A band-filling lower bound for the infinite-U Hubbard model on the sodalite net at n = 5/12

Spin-½ electrons move on an infinite three-dimensional lattice with sites A, B, C, D, E and F in each cell, and the operators c are projected so that no site is doubly occupied. Each cell's bonds, with the far end's cell offset in brackets, are A–B, A–C, B–D, C–E, D–F, E–F, A–E(1,0,0), B–F(1,0,0), C–B(0,1,0), E–D(0,1,0), D–A(0,0,1), F–C(0,0,1). Each site has four bonds.

  H = −Σ_bonds t T_ij,

with T_ij = Σ_σ (c†_iσ c_jσ + h.c.) and n_i = n_i↑ + n_i↓. Here t = 1. There are n = 5/12 electrons per site, or 5/2 per cell, and e is the ground-state energy per site. How well does Pauli's principle for the projected operators bound e?

Bounds are rounded outwards (lower ones down, upper ones up), and a tiny safety margin can shift even round values. Gaps and percentages come from the printed numbers.

All sites are equivalent, so a ground state averaged over lattice symmetries and spin rotations has ⟨n_iσ⟩ = 5/24. The projected operators obey {c_iσ, c†_jσ} = δ_ij (1 − n_i,−σ), so a level ε of the hopping matrix holds at most 19/24 of an electron of each spin. For any μ,
  e ≥ (5/12)μ + 2 avg f(ε), with f = min(0, τ) and τ = (19/24)(ε − μ),
where avg is the mean over the levels.

At wave vector k the levels solve ε⁶ − 12ε⁴ + (4 cos k₁ + 4 cos k₂ + 4 cos k₃ + 4 cos(k₁ + k₂ + k₃))ε³ + (24 − 8 cos(k₁ + k₂) − 8 cos(k₁ + k₃) − 8 cos(k₂ + k₃))ε² − 8 + 2 cos 2k₁ + 8 cos(k₁ + k₂) + 8 cos(k₁ + k₃) − 4 cos(k₁ − k₃) − 4 cos(k₁ − k₂) + 2 cos 2k₂ + 8 cos(k₂ + k₃) − 4 cos(k₂ − k₃) + 2 cos 2k₃ − 4 cos(2k₁ + k₂ + k₃) − 4 cos(k₁ + 2k₂ + k₃) − 4 cos(k₁ + k₂ + 2k₃) + 2 cos(2k₁ + 2k₂ + 2k₃) = 0. Let w sum the products of t over the walks of j steps from A to each site. By j:
    1: 1 on D(0,0,−1), B, C, E(1,0,0). Σw² = 4.
    2: 4 on A; 2 on F(0,0,−1), F(1,0,0); 1 on E(0,−1,−1), C(0,−1,0), B(0,0,−1), D, E, B(0,1,0), C(1,0,0), D(1,1,0). Σw² = 32.
    3: 8 on 4 sites; 2 on 12 sites; 1 on 8 sites. Σw² = 312.
    4: 32 on A; 20 on F(0,0,−1), F(1,0,0); 13 on 8 sites; 4 on A(−1,0,−1), A(1,0,1); 3 on 16 sites; 2 on 8 sites; 1 on 8 sites. Σw² = 3392.
    5: 78 on 4 sites; 32 on 4 sites; 30 on 8 sites; 20 on 8 sites; 6 on 4 sites; 5 on 8 sites; 4 on 16 sites; 3 on 16 sites; 1 on 8 sites. Σw² = 39584.
    6: 312 on A; 216 on F(0,0,−1), F(1,0,0); 160 on 8 sites; 68 on A(−1,0,−1), A(1,0,1); 60 on 16 sites; 44 on 4 sites; 40 on 4 sites; 28 on 8 sites; 16 on 4 sites; 8 on 18 sites; 6 on 12 sites; 4 on 32 sites; 1 on 8 sites. Σw² = 485848.
The moment M_j = avg ε^j is (−1)^j w at the start, and M_2j = Σw². So M_2 = 4, M_4 = 32, M_6 = 312 and M_8 = 3392, and odd ones vanish.

A site's |t| add up to 4, so x = ε/4 lies in [−1, 1], and any polynomial p(x) ≤ f there gives a bound. It suffices that p ≤ 0 and p ≤ τ, which exact root isolation confirms. The mean of x^j is M_j/4^j.
  μ = −1.1: τ = (19/24)ε + 209/240, p = −1.387x² + 0.82x − 0.122, and −11/24 + 2(−0.122 − 1.387 × 0.25) gives e ≥ −1.3959.
  μ = −1.8: τ = (19/24)ε + 1.425, p = −0.718x⁴ + 1.096x³ − 0.456x² + 0.029x − 0.001, and −0.75 + 2(−0.001 − 0.456 × 0.25 − 0.718 × 0.125) gives e ≥ −1.1595.
  μ = −1.6: τ = (19/24)ε + 19/15, p = 1.172x⁶ − 0.936x⁵ − 1.689x⁴ + 1.923x³ − 0.432x² − 0.037x − 0.002, and −2/3 + 2(−0.002 − 0.432 × 0.25 − 1.689 × 0.125 + 1.172 × 39/512) gives e ≥ −1.1304.
For the last, with each entry rounded from its exact value:
ε | τ | f | p
−4 | −1.900 | −1.900 | −1.901
−3 | −1.108 | −1.108 | −1.132
−2 | −0.317 | −0.317 | −0.390
−1 | 0.475 | 0 | −0.055
0 | 1.267 | 0 | −0.002
1 | 2.058 | 0 | −0.015
2 | 2.850 | 0 | −0.005
3 | 3.642 | 0 | −0.009
4 | 4.433 | 0 | −0.001

Upper bounds come from trial states. Uncorrelated sites, filled at random, have energy 0. A Fermi sea with one fixed spin direction on each site (a net spin of 0.21 per site) gives e ≤ −0.8177. Separate rods holding 3/4 of the bonds, in matrix-product states of bond dimension 50, give e ≤ −0.7326. A gap is the distance from a lower bound to −0.8177, relative to the energy 0.8177 gained over the uncorrelated sites.

Higher degrees use longer walks:
highest degree allowed | μ | lower bound | gap | seconds
2 | −1.1 | −1.3959 | 71% | 0.1
4 | −1.8 | −1.1595 | 42% | <0.1
6 | −1.6 | −1.1304 | 38% | 0.1
8 | −1.49 | −1.1113 | 36% | 0.1
12 | −1.61 | −1.0937 | 34% | 0.2
16 | −1.56 | −1.0861 | 33% | 0.2
24 | −1.63 | −1.0788 | 32% | 0.5

Without the projection, the degree-24 bound on the free band is −1.1664, a gap of 43%. The table's last row closes 25% of that.

Anderson's bound instead spreads one cell of H − μN over equivalent terms of an operator h on the sites A000 B000 C100 E100 F100 D110, numbered from 1, and takes its lowest level over all particle numbers. Sites are named by position, so B100 is site B of cell (1,0,0). The best weights, at μ = −0.39, round to
  h = −1.84(T_12 + T_25)/2 − 5.45(T_14 + T_45)/2 − 4.71(T_34 + T_46)/2 + 0.39(n_1 + n_5)/2 + 0.14 n_2 − 0.14(n_3 + n_6)/2 + 1.95 n_4.
With 0, 1, 2, … electrons the lowest levels are about 0.00, −4.29, −5.859, −5.860, −5.45, −3.92, 2.34. The proved minimum gives e ≥ [−5.8596 − 0.39 × 2.5]/6 = −1.1391.
Below, n varies, and new upper bounds are from mean-field states.
n | no projection | degree 24 | cluster | upper bound
1/8 | −0.4301 | −0.4271 | −0.5001 | −0.3906
1/4 | −0.7874 | −0.7693 | −0.8889 | −0.6547
5/12 | −1.1664 | −1.0788 | −1.1391 | −0.8177
1/2 | −1.3187 | −1.1593 | −1.1545 | −0.8274
3/4 | −1.6103 | −1.0223 | −0.8562 | −0.6547
7/8 | −1.6615 | −0.6858 | −0.5001 | −0.3906
The cluster beats the degree-24 bound at n = 1/2, 3/4 and 7/8.

Result: −1.0788 ≤ e ≤ −0.8177, a gap of 32%. The lower bound comes from band filling at degree 24, by a separate certificate that is not shown.